Certified correlations of the spin-½ Heisenberg diamond chain

Each cell n ∈ ℤ has spins aₙ, bₙ and cₙ of length ½ (ħ = 1), and

H = Σₙ [aₙ·bₙ + aₙ·cₙ + bₙ·aₙ₊₁ + cₙ·aₙ₊₁ + 2 bₙ·cₙ].

Bound the mean of O = aₙ·bₙ, averaged over n, in every ground state, and then other correlations.

Bounds are rounded outwards (lower ones down, upper ones up). Widths come from the printed bounds.

The spectrum of O runs from −0.75 to 0.25. A matrix-product state of bond dimension χ = 2 has energy at most U = −1.499999 per cell. A ground state of H is a trial state for H + tΣₙO, so if that operator's energy is at least L(t), then t⟨O⟩ ≥ L(t) − U.

For t = 0.25, that operator is the sum of the translates of

K = 1.125 a₁·b₁ + 0.125 a₂·b₂ + a₁·c₁ + b₁·a₂ + c₁·a₂ + 2 b₁·c₁.

The sectors of K begin at −1.6173 for total spin ½, −1.471 for 3/2 and 1.5625 for 5/2. So ⟨O⟩ ≥ (−1.618 + 1.499999)/0.25 ≥ −0.473.

For t = −0.25, take

K = 0.875 a₁·b₁ − 0.125 a₂·b₂ + a₁·c₁ + b₁·a₂ + c₁·a₂ + 2 b₁·c₁.

The sectors of K begin at −1.553 for total spin ½, −1.534 for 3/2 and 1.4375 for 5/2. So ⟨O⟩ ≤ (−1.553 + 1.499999)/(−0.25) ≤ 0.213.

Averaged over translations, any state's density matrix on the consecutive sites a₁, b₁, c₁, a₂, b₂, c₂, a₃, b₃, c₃, a₄, b₄ (written a₁…b₄) has equal marginals on its first and last eight spins. Minimizing the energy over all such matrices, at round values of t picked with hindsight from the optimization below, gives:

t | L(t) | ⟨O⟩
−0.01 | −1.50158 | ≤ 0.159
−0.005 | −1.50079 | ≤ 0.159
−0.002 | −1.500314 | ≤ 0.158
0.002 | −1.500775 | ≥ −0.388
0.005 | −1.50194 | ≥ −0.389
0.01 | −1.50388 | ≥ −0.389

With t optimized for each side (in places only coarsely), and shown rounded, the interval closes as follows. Each row rests on separate certificates, which are not printed. At infinite t, H drops out, which leaves a bound on O alone, such as an end of its spectrum. Widths are fractions of the operator's spectral range.

best cluster tried of each length, by L(0) | L(0) | best t found (lower, upper) | ⟨O⟩ | width | time
a₁…a₂ | −1.500001 | ∞, −∞ | −0.75 to 0.25 (valid, but perhaps not optimal) | 100% | 0.2 s
a₁…b₂ | −1.500001 | 0.0043, −0.0064 | −0.457 to 0.207 | 66% | 0.07 s
a₁…c₂ | −1.500001 | 0.0043, −0.0064 | −0.457 to 0.207 | 66% | 0.1 s
a₁…a₃ | −1.500001 | 0.0038, −0.0042 | −0.419 to 0.169 | 59% | 0.2 s
a₁…b₃ | −1.500001 | 0.0038, −0.0037 | −0.418 to 0.163 | 58% | 0.3 s
a₁…c₃ | −1.500001 | 0.0037, −0.0035 | −0.398 to 0.161 | 56% | 1 s
a₁…a₄ | −1.500001 | 0.0035, −0.0042 | −0.398 to 0.161 | 56% | 3 s
a₁…b₄ | −1.500001 | 0.0035, −0.0035 | −0.388 to 0.158 | 55% | 20 s

Without any U, a₁…b₄ allows −0.75 to 0.25; with U = −0.74999 (χ = 1), −0.75 to 0.25.

The same method bounds other means. The last two columns, from the density matrix that gives L(0) and from the trial state, are uncertified.

operator | spectral range | proved on a₁…b₄ | width | at L(0) | trial state
aₙ·bₙ | 1 | −0.388 to 0.158 | 55% | −0.081 | 0.000
bₙ·cₙ | 1 | −0.75 to −0.249 | 50% | −0.583 | −0.750
aₙ·aₙ₊₁ | 1 | −0.501 to 0.25 | 75% | −0.012 | 0.250

The signs of ⟨aₙ·bₙ⟩ and ⟨aₙ·aₙ₊₁⟩ stay open.